Bound states of a network with nine attractive vertices and three leads

The wires are AB, AC, BD, BE, DF, EG, GH, GJ, HI, HK, IK, JK of length 1. Half-infinite leads start at F, J and K. A continuous ψ has the energy ∫ψ′² + Σαψ(vertex)², with α = −3/2 at E, F and I; α = −1 at D, G and K; α = −1/2 at A, C and J; α = 0 at B and H. Count the levels λ = −κ² below the continuum, and bound them.

Bounds on λ and κ are rounded outwards (lower ones down, upper ones up), and for the supersolution κ coth κℓ is rounded down and κ/sinh κℓ up. Percentages and factors come from the printed bounds, and are rounded up.

For given vertex values, named after the vertices, the least energy is approached with ψ linear on the wires and nearly constant on the leads:

3A²/2 + 3B² + C²/2 + D² + E²/2 − F²/2 + 2G² + 3H² + I²/2 + 3J²/2 + 2K² − 2AB − 2AC − 2BD − 2BE − 2DF − 2EG − 2GH − 2GJ − 2HI − 2HK − 2IK − 2JK
= (1/2)(C − 2A)² − (1/2)(A + 2B)² − (1/2)(F + 2D)² + 3(D − B/3)² + (14/3)(B − 3E/14)² + (2/7)(E − 7G/2)² − (3/2)(G + 2H/3 + 2J/3)² + (1/2)(I − 2H − 2K)² + (5/3)(H + 2J/5 − 9K/5)² + (19/10)(J + 2K/19)² − (103/19)K².

With four negative squares, there are exactly four negative levels.

Cutting every wire at its midpoint lowers all levels, and forcing ψ = 0 at a vertex's neighbours raises the lowest. Either way, each attractive vertex is left at the centre of a star, whose κ solves one equation.

vertex | cut star | pinned star
A | κ[2 tanh(κ/2)] = 1/2, κ ≤ 0.723 | unbound: Σ1/ℓ = 2 ≥ 1/2
C | κ[tanh(κ/2)] = 1/2, κ ≤ 1.044 | unbound: Σ1/ℓ = 1 ≥ 1/2
D | κ[2 tanh(κ/2)] = 1, κ ≤ 1.044 | unbound: Σ1/ℓ = 2 ≥ 1
E, I | κ[2 tanh(κ/2)] = 3/2, κ ≤ 1.307 | unbound: Σ1/ℓ = 2 ≥ 3/2
F | κ[1 + tanh(κ/2)] = 3/2, κ ≤ 1.021 | κ[1 + coth(κ)] = 3/2, κ ≥ 0.437
G | κ[3 tanh(κ/2)] = 1, κ ≤ 0.84 | unbound: Σ1/ℓ = 3 ≥ 1
J | κ[1 + 2 tanh(κ/2)] = 1/2, κ ≤ 0.367 | unbound: Σ1/ℓ = 2 ≥ 1/2
K | κ[1 + 3 tanh(κ/2)] = 1, κ ≤ 0.553 | unbound: Σ1/ℓ = 3 ≥ 1

So −1.71 ≤ λ₁ ≤ −0.190.

For given vertex values, the least energy plus κ²∫ψ² is a quadratic form. Its matrix Q has the diagonal α + κ×(leads) + Σκ coth κℓ and the off-diagonals −κ/sinh κℓ. At κ = 0.92, (κ coth κℓ, κ/sinh κℓ) is (1.267, 0.872) for ℓ = 1. Rounded down and applied to (32, 37, 37, 78, 51, 100, 23, 12, 19, 10, 10), Q gives

A: 2.034×32 − 0.872×(37 + 37) = 0.56
B: 3.801×37 − 0.872×(32 + 78 + 51) = 0.245
C: 0.767×37 − 0.872×32 = 0.475
D: 1.534×78 − 0.872×(37 + 100) = 0.188
E: 1.034×51 − 0.872×(37 + 23) = 0.414
F: 0.687×100 − 0.872×78 = 0.684
G: 2.801×23 − 0.872×(51 + 12 + 10) = 0.767
H: 3.801×12 − 0.872×(23 + 19 + 10) = 0.268
I: 1.034×19 − 0.872×(12 + 10) = 0.462
J: 2.954×10 − 0.872×(23 + 10) = 0.764
K: 3.721×10 − 0.872×(12 + 19 + 10) = 1.458

Such a positive vector with no negative row (a supersolution) makes Q positive semidefinite, so λ₁ ≥ −0.8464. In general Q has one negative pivot for each level below −κ². Take the pivots from A to K.

At κ = 0.915 they are 2.03, 3.42, 0.348, 1.28, 0.731, 0.045, 0.828, 2.87, 0.764, 1.63, 0.236, and at 0.914 the negative one is K's −0.35, so −0.8373 ≤ λ₁ ≤ −0.8353.
At κ = 0.788 they are 1.90, 3.17, 0.210, 1.07, 0.467, −0.444, 1.50, 3.05, 0.630, 2.01, 0.017, and at 0.787 the negative ones are F's −0.45 and K's −0.0028, so −0.6210 ≤ λ₂ ≤ −0.6193.
At κ = 0.635 they are 1.76, 2.90, 0.049, 0.428, −1.70, 0.179, −2.74, 3.71, 0.526, 2.68, 0.010, and at 0.634 the negative ones are E's −1.8, G's −3.0 and K's −0.033, so −0.4033 ≤ λ₃ ≤ −0.4019.
At κ = 0.346 they are 1.58, 2.51, −0.217, 0.957, 0.442, −1.15, 0.0095, −97.8, 0.589, 3.41, 0.029, and at 0.345 the negative ones are C's −0.22, F's −1.2, H's −289 and K's −0.0012, so −0.11972 ≤ λ₄ ≤ −0.11902.

Against those upper bounds, κ² of the deepest cut stars overstates the binding energies by at most a factor of 2.1, a factor of 2.8, a factor of 2.8 and a factor of 9.2, and the supersolution, with κ set just above the numerical ground state's, overstates the first by at most 1.4%.

With R the inverse of the zero-energy form's matrix, changing one α by −1/Rᵥᵥ makes that form singular, and a level passes through zero.

vertex | α | Rᵥᵥ | the count becomes
A | −1/2 | −182/103 | 3 for α ≥ 6/91 ≈ 0.0659
B | 0 | 6/103 | 5 for α < −103/6 ≈ −17.2
C | −1/2 | −522/103 | 3 for α ≥ −79/261 ≈ −0.303
D | −1 | 35/103 | 5 for α < −138/35 ≈ −3.94
E | −3/2 | −350/103 | 3 for α ≥ −211/175 ≈ −1.21
F | −3/2 | −66/103 | 3 for α ≥ 2/33 ≈ 0.0606
G | −1 | −58/103 | 3 for α ≥ 45/58 ≈ 0.776
H | 0 | 6/103 | 5 for α < −103/6 ≈ −17.2
I | −3/2 | −126/103 | 3 for α ≥ −43/63 ≈ −0.683
J | −1/2 | 54/103 | 5 for α < −65/27 ≈ −2.41
K | −1 | −19/103 | 3 for α ≥ 84/19 ≈ 4.42